Random isotopes in a harmonic dice lattice: the zero-point energy

Atoms of mass 1 on the infinite dice lattice (a triangular array of A sites, with a B site in every triangle joined to its corners) have one displacement x each. An A site (1/3 of all) has 6 neighbours, and a B site has 3 neighbours. A bond costs ½K(x_i − x_j)², with K = 1. Independently, with probability 2/3, each A atom has its mass multiplied by 9.
Bound the quantum ground-state energy per atom, e, with ħ = 1.

Bounds and ranges, including those in percent, are rounded outwards (lower ends down, upper ends up). Gaps and other percentages come from the printed bounds.

Let ξ = 1 or 1/9 be the factor on an A atom's inverse mass, so that ξ_k = ⟨ξᵏ⟩ = 11/27, 83/243, 731/2187, 6563/19683. With D the force-constant matrix in mass-weighted coordinates, e = ½ tr √D per atom. This is 0.948023 to 0.948050 if every ξ = 1, and 0.693017 to 0.693032 if every ξ = 1/9. It is jointly concave in the ξ's and, as a trace norm, jointly convex in their square roots. By Jensen's inequality, the uniform crystal with ξ = 11/27 gives e ≤ 0.80747, and that with ξ = 25/81 = ⟨√ξ⟩² gives e ≥ 0.77590. With Φ the force constants, D has the spectrum of D′ = √Φ M⁻¹ √Φ, which is linear in the ξ's. Raising one ξ lowers D′^(−1/2), and with it the slope of e in any other, so e is also concave in the probability. Two pure domains thus give e ≥ 1/3 × 0.948023 + 2/3 × 0.693017 ≥ 0.77801.

At most μ₀ = 1 mode per atom can have ω > 0. The moments μ_k = tr Dᵏ per atom are sums over closed walks on the atoms. Staying has the weight 6/m on A and 3/m on B, and stepping along a bond −K/m. Using one A atom j times brings a factor ξ_j:
μ₁ = 2 + 2ξ₁ = 76/27
μ₂ = 6 + 4ξ₁ + 12ξ₂ = 950/81
μ₃ = 18 + 18ξ₁ + 36ξ₂ + 72ξ₃ = 14992/243
μ₄ = 54 + 72ξ₁ + 168ξ₂ + 16ξ₁² + 288ξ₃ + 432ξ₄ = 31078/81

Now 2e sums ω over the modes, and μ_k sums ω²ᵏ. By Hölder's inequality, e ≤ ½√(μ₀μ₁) ≤ 0.8389 and e ≥ ½√(μ₁³/μ₂) ≥ 0.6894. Polynomials that are nonnegative for ω ≥ 0 and have no odd power beyond ω, summed over the modes, do better:
(ω − 1.5)²(ω − 2.5)²(ω² + 8ω + 19.75) = ω⁶ − 20.75ω⁴ + 238.1875ω² − 480ω + 277.734375 ≥ 0, so 960e ≤ 277.734375μ₀ + 238.1875μ₁ − 20.75μ₂ + μ₃, or e ≤ 0.7985.
ω(ω − 1.5)²(ω − 2.5)²(316ω³ + 2528ω² + 7201ω + 7680) = 316ω⁸ − 5597ω⁶ + 36387.25ω⁴ − 129135.9375ω² + 108000ω ≥ 0, so 216000e ≥ 129135.9375μ₁ − 36387.25μ₂ + 5597μ₃ − 316μ₄, or e ≥ 0.7444.

Such polynomials with n double roots need the moments up to μ_2n, and the best roots are Gauss nodes. The moments are exact, from an expansion in the fluctuations of ξ with the listed number of terms.
n | μ_2n/μ_(2n−1) | terms | e ≥ | e ≤ | gap/upper bound | seconds from n − 1 to n
2 | 6.22 | 56 | 0.750 | 0.797 | 5.9% | 0.002
3 | 7.24 | 191 | 0.7639 | 0.7817 | 2.3% | 0.003
4 | 7.52 | 523 | 0.7720 | 0.7803 | 1.1% | 0.006
5 | 7.62 | 1498 | 0.7750 | 0.7794 | 0.56% | 0.008
6 | 7.69 | 3735 | 0.77620 | 0.77906 | 0.37% | 0.02
8 | 7.79 | 24628 | 0.77710 | 0.77859 | 0.19% | 0.08
10 | 7.88 | 155248 | 0.77769 | 0.77845 | 0.098% | 0.6
12 | 7.96 | 955530 | 0.77791 | 0.77838 | 0.060% | 4
13 | 7.99 | 2468309 | 0.77799 | 0.77837 | 0.049% | 13
The moments haven't caught up with the lower bound from uniform crystals, and 0.77801 ≤ e ≤ 0.77837.

The random mixture lies at most 0.046% above two pure domains. At other probabilities, with n = 12 or the domains for the lower bound:
probability | μ₁ | μ₂ | e ≥ | e ≤ | excess over domains
0.1 | 172/45 | 2762/135 | 0.922522 (domains) | 0.922712 | at most 0.021%
0.25 | 32/9 | 490/27 | 0.88427 (domains) | 0.88460 | at most 0.038%
0.5 | 28/9 | 386/27 | 0.82052 (domains) | 0.82093 | at most 0.050%
0.75 | 8/3 | 94/9 | 0.75676 (domains) | 0.75709 | at most 0.043%
0.9 | 2.4 | 122/15 | 0.718517 (domains) | 0.718724 | at most 0.029%